Quantum free energy of scalar vibrations on a three-dimensional net with coordination 5 and 8 at T = 1/2

The infinite net has sites A, B and C in each cell (r₁,r₂,r₃). The bonds are A–B(−1,0,0), A–B(−1,−1,0), A–C, A–C(0,0,−1), A–C(0,−1,−1), B–C, B–C(0,1,0), B–C(0,0,−1), C–C(1,0,0) and their translates, where a bare letter means cell 0. Each site has one displacement u, with mass 1. Bonds have energy ½κ(u − u′)², with κ = 1 on every bond. With ħ and Boltzmann's constant 1, bound W, the excess of the quantum over the classical free energy per mode.

Bounds are rounded outwards (lower ones down, upper ones up), and the gaps between them come from the printed numbers.

W is the mean of g = T ln(sinh y/y), y = √x, over the eigenvalues x = ω² of D, the matrix of force constants. As a sum of T ln(1 + x/ν²) over Matsubara frequencies ν, g(x) has derivatives of alternating sign. The absolute entries of D map the site weights (1, 1, 2) to (13, 13, 26), at most 13 times as much, so x ≤ 13.

Summing the squares in a row of Dᵏ gives the diagonal of D²ᵏ.
At A and B, D²: 5² + 5×1² = 30; D⁴: 30² + 3×13² + 2×10² + 3² + 7×2² + 12×1² = 1656; D⁶: 209² + 3×145² + 2×88² + 57² + 2×39² + 3×36² + 2×33² + 3×21² + 9×18² + 2×7² + 3×6² + 5² + 5×4² + 11×3² + 15×2² + 12×1² = 139322.
At C, D²: 8² + 8×1² = 72; D⁴: 72² + 2×16² + 6×13² + 2×3² + 10×2² + 12×1² = 6780; D⁶: 686² + 2×211² + 6×145² + 2×57² + 6×42² + 4×39² + 2×24² + 6×21² + 4×18² + 4×7² + 8×6² + 4×5² + 2×4² + 6×3² + 12×2² + 16×1² = 714782.

For k = 0, 1, …, the moments mₖ = ⟨xᵏ⟩ begin 1, 6, 44, 368, 3364, 32676, 331142, 3460456. The means of (13 − x)xᵏ begin 7, 34, 204, 1420, 11056, 93646.

A Gauss, Radau or Lobatto rule replaces the spectrum by a few weighted nodes with the same moments up to order K, fixing none, one or both ends of x's range as nodes. The others are the roots of a polynomial that is orthogonal under the weight which vanishes at those ends. The rule integrates a Hermite interpolant of g, whose remainder has one sign, so rules with a node at 0 give lower bounds and the others upper bounds.
K = 1: Lobatto gives (7/13) g(0) + (6/13) g(13), so W ≥ 0.375.
   Gauss gives g(6), so W ≤ 0.427.
K = 2: Radau gives (2/11) g(0) + (9/11) g(22/3), so W ≥ 0.4148.
   Radau gives (49/57) g(34/7) + (8/57) g(13) ≈ 0.30443 + 0.11433, so W ≤ 0.4188.
K = 3: Lobatto gives (4/39) g(0) + (17/21) g(6) + (8/91) g(13) ≈ 0 + 0.34525 + 0.07161, so W ≥ 0.41686.
   Gauss, from the roots of x² − 13x + 34, gives 0.587039 g((13 − √33)/2) + 0.4129612 g((13 + √33)/2) ≈ 0.1599080 + 0.2575222, so W ≤ 0.41744.
K = 4: Radau, from the roots of 34x² − 499x + 1574, gives (38/787) g(0) + 0.65483 g(4.5895) + 0.296883 g(10.0870) ≈ 0 + 0.220483 + 0.196757, so W ≥ 0.417240.
   Radau, from the roots of 68x² − 751x + 1666, gives 0.448379 g(3.07397) + 0.506849 g(7.97015) + (152/3395) g(13) ≈ 0.104962 + 0.275880 + 0.036471, so W ≤ 0.417313.
K = 5: Lobatto, from the roots of 833x² − 10778x + 29878, gives 0.03251 g(0) + 0.5610452 g(4.022956) + 0.3772819 g(8.915820) + 0.02916634 g(13) ≈ 0 + 0.1678373 + 0.2256756 + 0.0237588, so W ≥ 0.417271.
   Gauss, from the roots of 38x³ − 728x² + 3973x − 5790, gives 0.265136 g(2.33374) + 0.538509 g(6.07251) + 0.196355 g(10.7517) ≈ 0.048059 + 0.232084 + 0.137142, so W ≤ 0.417285.

Gaps are relative to the last row's midpoint, W ≈ 0.417.
K | W ≥ | W ≤ | gap/W
6 | 0.4172789 | 0.4172809 | 0.00048%
7 | 0.41727980 | 0.41728017 | 8.9×10⁻⁵%
These rules and 16 exact moments took 0.07 s. The Wigner–Kirkwood series begins 1/2 − 11/90 + 184/2835 − 841/18900 ≈ 0.3982. Over a range of T, K = 7 gives:
T | W ≥ | W ≤
2 | 0.123151 | 0.123152
1 | 0.236459 | 0.236460
1/2 | 0.417279 | 0.417281
1/4 | 0.633264 | 0.633314
1/8 | 0.82326 | 0.82375

The derivatives of √x and ln x alternate too, so the K = 7 rules put the zero-point energy per mode at 1.1840 ≤ ⟨ω⟩/2 ≤ 1.1873. For the classical free energy T⟨ln(ω/T)⟩ they give only the upper bound 0.7609, since the lower rule has a node at ω = 0.